Bounds on the lowest ²Σ⁺ and ⁴Σ⁺ levels of He₂H₂³⁺ (line, R = 1.5 bohr)

Three electrons move in the continuum around fixed nuclei: He(1), H(1), He(2) and H(2) lie on a line in that order, with spacing R, where R = 1.5. In atomic units Ĥ = h₁ + h₂ + h₃ + 1/r₁₂ + 1/r₁₃ + 1/r₂₃, with h = −∇²/2 − 2/r_He(1) − 1/r_H(1) − 2/r_He(2) − 1/r_H(2). Energies omit the nuclear repulsion, 3·2/1.5 + 1/3 + 4/3 + 2/4.5 ≈ 6.111. The point group is C∞v, of whose rotations about the z axis only multiples of 45° are used to sort the states. In each of the sectors ²Σ⁺ (totally symmetric) and ⁴Σ⁺, the levels are E₀ ≤ E₁ ≤ …, with each multiplet counted once. Enclose E₀.

Bounds are rounded outwards (lower ones and ρ down, upper ones up). Percentage gaps come from the printed numbers.

The simplest bound unites the centres. With the hydrogen-like g_A = −∇²/2 − 6/r_A, h = (1/3)g_He(1) + (1/6)g_H(1) + (1/3)g_He(2) + (1/6)g_H(2), so dropping the repulsion and filling each g's shells gives at least −40.5 for doublets (1s² 2s) and −27 for quartets (1s 2s 2p). The states of h below −0.89 are counted by the eigenvalues above 1 of its Birman–Schwinger kernel. Expanding that in 2024 Sturmians, with a bound on the rest, shows that eigenvalue number 27 is at most 0.973, so there are only 26: 10×σ + 5×π + 2×δ + φ. Gaussian orbitals |i⟩ approximate those, and δ + 5×σ + 3×π more allow for correlation. Bounds on their residuals prove h ≥ Σ eᵢ|i⟩⟨i| − 0.89(1 − P), where P projects on all 39. These are the main ones used below, with their radius about the centre of charge, their mean inverse distance from each kind of centre (which shows where they sit) and their e:

orbital | √⟨r²⟩ | ⟨1/r_He(1)⟩ | ⟨1/r_H(1)⟩ | ⟨1/r_He(2)⟩ | ⟨1/r_H(2)⟩ | e
1σ | 1.26 | 0.40 | 0.78 | 1.87 | 0.62 | −4.043
2σ | 1.94 | 1.77 | 0.79 | 0.50 | 0.28 | −3.633
3σ | 1.70 | 0.80 | 1.11 | 0.72 | 0.54 | −2.693
4σ | 2.52 | 0.37 | 0.50 | 0.82 | 1.06 | −2.125
1π | 1.9 | 0.43 | 0.62 | 0.62 | 0.40 | −2.123
5σ | 2.7 | 0.42 | 0.56 | 0.44 | 0.36 | −1.681
6σ | 3.2 | 0.54 | 0.38 | 0.37 | 0.34 | −1.416
1δ | 2.8 | 0.34 | 0.41 | 0.40 | 0.31 | −1.356
1φ | 4.0 | 0.25 | 0.29 | 0.28 | 0.24 | −0.916

Without repulsion a configuration has its bare energy, the sum of its e. Bazley's projection restores part of the repulsion: by Cauchy–Schwarz, 1/r₁₂ is at least the operator that is (Q r₁₂ Q)⁻¹ on a set Q of orbital pairs and 0 elsewhere. One use of it is to split Ĥ into pairs, as half the sum of hᵢ + hⱼ + 2/rᵢⱼ. Each term is then above −6.938 (³Σ⁺) as a triplet and −6.955 (¹Σ⁺) as a singlet. That gives (3/4)(−6.938 − 6.955) ≥ −10.420 for doublets, which have on average 3/2 pairs of each kind, and (3/2)(−6.938) ≥ −10.407 for quartets, whose three pairs are all triplets. With the three projected repulsions kept together, a state with an electron outside P is only known to lie above the other two electrons' bound plus that electron's −0.89. That is a ceiling on the bounds, at −7.353 − 0.89 = −8.243 for doublets and −7.299 − 0.89 = −8.189 for quartets. With all pairs in Q, the sectors with the lowest bounds are:

sector | lowest configuration | bare | configurations | E₀ ≥
²Σ⁺ | (1σ)² 2σ | −4.043 − 4.043 − 3.633 = −11.719 | 2473 | −9.936
²Π | (1σ)² 1π | −4.043 − 4.043 − 2.123 = −10.209 | 3372 | −8.545
²Δ | (1σ)² 1δ | −4.043 − 4.043 − 1.356 = −9.442 | 2411 | ceiling
²Φ | (1σ)² 1φ | −4.043 − 4.043 − 0.916 = −9.002 | 1566 | ceiling
²Σ⁻ | 1σ (1π)² | −4.043 − 2.123 − 2.123 = −8.289 | 1353 | ceiling
⁴Σ⁺ | 1σ 2σ 3σ | −4.043 − 3.633 − 2.693 = −10.369 | 1028 | −8.979
⁴Π | 1σ 2σ 1π | −4.043 − 3.633 − 2.123 = −9.799 | 1583 | −8.513
⁴Δ | 1σ 2σ 1δ | −4.043 − 3.633 − 1.356 = −9.032 | 1108 | ceiling
⁴Φ | 1σ 2σ 1φ | −4.043 − 3.633 − 0.916 = −8.592 | 715 | ceiling
⁴Σ⁻ | 1σ (1π)² | −4.043 − 2.123 − 2.123 = −8.289 | 753 | ceiling

The next bare energies in ²Σ⁺ are 1σ (2σ)² at −11.309, (1σ)² 3σ at −10.779 and 1σ 2σ 3σ at −10.369. The next bare energies in ⁴Σ⁺ are 1σ 2σ 4σ at −9.801, 1σ 2σ 5σ at −9.357 and 1σ 2σ 6σ at −9.092. With Q limited to pairs of the lowest orbitals (28 s in all), the ceiling and the first two levels' bounds are:

orbitals | ²Σ⁺ ceiling | E₀ ≥ | E₁ ≥ | ⁴Σ⁺ ceiling | E₀ ≥ | E₁ ≥
2 | −8.273 | −10.088 | −10.077 | −8.211 | −10.015 | −9.447
3 | −8.263 | −10.050 | −9.678 | −8.197 | −9.433 | −9.077
4 | −8.261 | −10.022 | −9.664 | −8.195 | −9.042 | −8.987
8 | −8.258 | −10.014 | −9.658 | −8.194 | −9.041 | −8.986
12 | −8.255 | −10.006 | −9.641 | −8.193 | −9.032 | −8.644
18 | −8.252 | −9.993 | −9.634 | −8.192 | −9.014 | −8.623
26 | −8.252 | −9.990 | −9.628 | −8.191 | −9.006 | −8.615
32 | −8.250 | −9.980 | −9.609 | −8.189 | −8.990 | −8.602
39 | −8.243 | −9.936 | −9.574 | −8.189 | −8.979 | −8.582

For a normalized ψ of K symmetrized correlated Gaussians, λ = ⟨Ĥ⟩ is an upper bound and r = (Ĥ − λ)ψ is the residual. If λ < ρ ≤ E₁, then (Ĥ − E₀)(Ĥ − ρ) ≥ 0, which gives Temple's E₀ ≥ λ − ‖r‖²/(ρ − λ). Even with half its kinetic energy, h is certified to stay above −7. So with T the electrons' kinetic energy and any s > 0, Ĥ + c ≥ (T + s)/2 for c = 21 + s/2. Dividing the product by Ĥ + c discounts the residual's short wavelengths, and gives the weighted bound E₀ ≥ λ − μ(ρ + c)/(ρ − λ) for a certified μ ≥ 2⟨r|(T + s)⁻¹|r⟩. Both norms are rounded up far enough to cover the rounding of λ.

²Σ⁺ has ρ = −9.574, s = 5 and c = 23.5:

K | λ | ‖r‖² | μ | Temple's bound | weighted bound | seconds
4 | −9.668 | 10.8 | 0.246 | −124.6 | −46.113 | 0.2
8 | −9.763 | 7.96 | 0.123 | −51.9 | −18.826 | 0.4
16 | −9.816 | 5.84 | 0.0644 | −34.0 | −13.522 | 0.9
32 | −9.844 | 4.41 | 0.0295 | −26.2 | −11.366 | 2.2
64 | −9.856 | 2.47 | 0.0110 | −18.62 | −10.400 | 8.4
128 | −9.860 | 1.57 | 0.00308 | −15.35 | −10.010 | 32
256 | −9.8613 | 0.715 | 0.000736 | −12.35 | −9.8970 | 110

In the last row ρ − λ = 0.2873, so the weighted bound subtracts 0.000736·13.926/0.2873 ≤ 0.0357.

⁴Σ⁺ has ρ = −8.582, s = 5 and c = 23.5:

K | λ | ‖r‖² | μ | Temple's bound | weighted bound | seconds
4 | −8.657 | 10.2 | 0.279 | −144.7 | −64.152 | 0.1
8 | −8.812 | 8.13 | 0.185 | −44.2 | −20.812 | 0.3
16 | −8.895 | 6.31 | 0.0882 | −29.1 | −13.099 | 0.8
32 | −8.933 | 3.78 | 0.0311 | −19.8 | −10.255 | 2.2
64 | −8.947 | 2.53 | 0.0111 | −15.88 | −9.401 | 7.8
128 | −8.951 | 1.34 | 0.00270 | −12.59 | −9.061 | 30
256 | −8.9528 | 0.619 | 0.000612 | −10.63 | −8.9775 | 120

In the last row ρ − λ = 0.3708, so the weighted bound subtracts 0.000612·14.918/0.3708 ≤ 0.0247.

Here are the lower bounds together. In brackets is each one's gap to the best upper bound, relative to the ionization energy (the ion's ground energy, from a separate trial function, less this level's upper bound: −7.341 + 9.861 = 2.520 for ²Σ⁺) and the mean electron repulsion (1.335 for ⁴Σ⁺).

method | ²Σ⁺ | ⁴Σ⁺
united centres | −40.5 (1216%) | −27 (1352%)
bare | −11.719 (74%) | −10.369 (106%)
pairs | −10.420 (22%) | −10.407 (109%)
Bazley, 39 orbitals | −9.936 (3.0%) | −8.979 (2.0%)
Temple | −12.35 (99%) | −10.63 (126%)
weighted | −9.8970 (1.4%) | −8.9775 (1.9%)
E₀ ∈ | [−9.8970, −9.8613] | [−8.9775, −8.9528]

⁴Σ⁺ − ²Σ⁺ is in [0.8838, 0.9442], and the first row whose bound on ⁴Σ⁺ proves that order is "Bazley, 39 orbitals". Adding at least 6.111 for the centres puts ²Σ⁺ above −3.786, at least 1.061 above separated ground-state He + He⁺ + H⁺ + H⁺ (at most −(2 − 5/16)² − 2 ≤ −4.847, by a screened 1s² trial function). Adding at least 6.111 for the centres puts ⁴Σ⁺ above −2.867, at least 1.633 above separated ground-state He⁺ + He⁺ + H + H⁺ (−2 − 2 − 1/2 = −4.5). The lowest doublet is ²Σ⁺, as the same methods give ²Π ≥ −8.545 and at least −8.243 in every other sector. The lowest quartet is ⁴Σ⁺, as the same methods give ⁴Π ≥ −8.513 and at least −8.189 in every other sector. The last trial functions have these means, which are not bounds (Σ runs over the electrons or their pairs, and equivalent centres are averaged):

state | kinetic energy | r₁₂ | Σ1/rᵢⱼ | Σ1/r_He(1) | Σ1/r_H(1) | Σ1/r_He(2) | Σ1/r_H(2)
²Σ⁺ | 5.025 | 2.44 | 1.702 | 2.719 | 2.242 | 3.685 | 1.539
⁴Σ⁺ | 5.298 | 2.71 | 1.335 | 2.837 | 2.393 | 2.933 | 1.652